Casimir inequalities for the spin-½ Heisenberg triangular tube

Each cell n ∈ ℤ has spins aₙ, bₙ and cₙ of length ½ (ħ = 1), and

H = Σₙ [aₙ·aₙ₊₁ + bₙ·bₙ₊₁ + cₙ·cₙ₊₁ + 2 (aₙ·bₙ + bₙ·cₙ + aₙ·cₙ)].

Bound the ground-state energy per cell, e, in exact rationals by adding angular momenta.

Bounds and percentage ranges are rounded outwards (lower ends down, upper ends up). The gap and percentages come from the printed bounds.

Averaged over n, let x = ⟨aₙ·aₙ₊₁ + bₙ·bₙ₊₁ + cₙ·cₙ₊₁⟩/3 and y = ⟨aₙ·bₙ + aₙ·cₙ + bₙ·cₙ⟩/3, so that e = 3x + 6y. A block here is two groups of spins, with one coupling inside each and one between them. The pairs in a group of total length A add up to [A(A + 1) − Σs(s + 1)]/2, and groups of lengths A ≥ B have a scalar product in [−B(A + 1), AB]. A block's lowest level, averaged over its images under the lattice's symmetries, is a linear inequality on the means, and a linear program combines these.

Single bonds give x ≥ −3/4 and y ≥ −3/4, so e ≥ −9/4 − 9/2 = −27/4 = −6.75.

Blocks of three spins:
- a₂·(a₁ + a₃) ≥ −½×(1 + 1), so x ≥ −1/2 (the last optimum had −3/4).
- (a₁ + b₁ + c₁)² ≥ 3/4 (spin ½ or more) puts its three pairs' sum at or above (3/4 − 3×3/4)/2, so y ≥ −1/4 (was −3/4).
Then e = 3x + 6y ≥ −3/2 − 3/2 = −3. An optimal point is x = −1/2, y = −1/4. Such blocks of four, five or six gain nothing in x and y alone.

Bring in the uncoupled p = ⟨aₙ·bₙ₊₁ + aₙ·cₙ₊₁ + bₙ·aₙ₊₁ + bₙ·cₙ₊₁ + cₙ·aₙ₊₁ + cₙ·bₙ₊₁⟩/6 and q = ⟨aₙ·aₙ₊₂ + bₙ·bₙ₊₂ + cₙ·cₙ₊₂⟩/3, which must cancel in the end:
- With a₁ + b₂ + c₂ + a₃ of length 0, 1 or 2, 4 a₂·(a₁ + b₂ + c₂ + a₃) + a₁·b₂ + a₁·c₂ + a₁·a₃ + b₂·c₂ + b₂·a₃ + c₂·a₃ is at least 0 − 3/2 = −3/2, −4 − 1/2 = −9/2 or −6 + 3/2 = −9/2, so 8x + 9y + 4p + q ≥ −9/2.
- With b₁ + c₁ of length 0 or 1, −2 a₂·(b₁ + c₁) + b₁·c₁ is at least 0 − 3/4 = −3/4 or −1 + 1/4 = −3/4, so y − 4p ≥ −3/4.
- a₁·a₃ ≤ ½×½, so q ≤ 1/4.
Then e = (3/8)(8x + 9y + 4p + q) + (9/4)y + (3/8)(y − 4p) − (3/8)q ≥ −27/16 − 9/16 − 9/32 − 3/32 = −21/8 = −2.625. An optimal point is x = −3/8, y = −1/4, p = 1/8, q = 1/4.

All two-group blocks of up to six among seven consecutive spins (ordered a₁, b₁, c₁, a₂, …), with 5 unknowns, stay at −21/8. The uncoupled p and q were picked with hindsight, by trying subsets of the means in this program's certificate.

From above, take products of blocks in which two groups at full length are coupled to their least total spin. The projection theorem gives the moments, and a bond between blocks has their product. Periods of 1, 2 and 3 cells were searched.
- Single spins, repeated every two cells: point a₁, c₁, b₂ up and b₁, a₂, c₂ down. Then x = −1/4 and y = (−4×1/4 + 2×1/4)/6 = −1/12, so e ≤ −5/4 = −1.25.
- Pairs, repeated every two cells: couple a₁ with a₂ to a singlet, so that ⟨a₁·a₂⟩ = −3/4; likewise b₁ with c₁; likewise b₂ with c₂. Then x = (−3/4 + 5×0)/6 = −1/8 and y = (4×0 − 2×3/4)/6 = −1/4, so e ≤ −15/8 = −1.875.
- Up to four spins: nothing lower was found.

Numerically, weighted clusters of 13 spins certify e ≥ −2.437 (1 s for the best cluster tried), and a matrix-product state of bond dimension 32 certifies e ≤ −2.341 (2 s). The gap between the rational bounds −21/8 and −15/8 is 0.750, about 32% of |e| ≈ 2.341. By the numerical bounds, the rational lower bound's own error is 25 to 38% of that gap.

The matrix-product state has x = −0.328, y = −0.226, p = 0.094 and q = 0.124 (uncertified). Its excess over −21/8, which includes its own error, is the sum of each inequality's slack times its multiplier:

inequality | slack | multiplier | product
8x + 9y + 4p + q ≥ −9/2 | 0.342 | 3/8 | 0.128
y ≥ −1/4 | 0.024 | 9/4 | 0.054
y − 4p ≥ −3/4 | 0.148 | 3/8 | 0.056
q ≤ 1/4 | 0.126 | 3/8 | 0.047

These products, from the rounded means, add up to 0.285.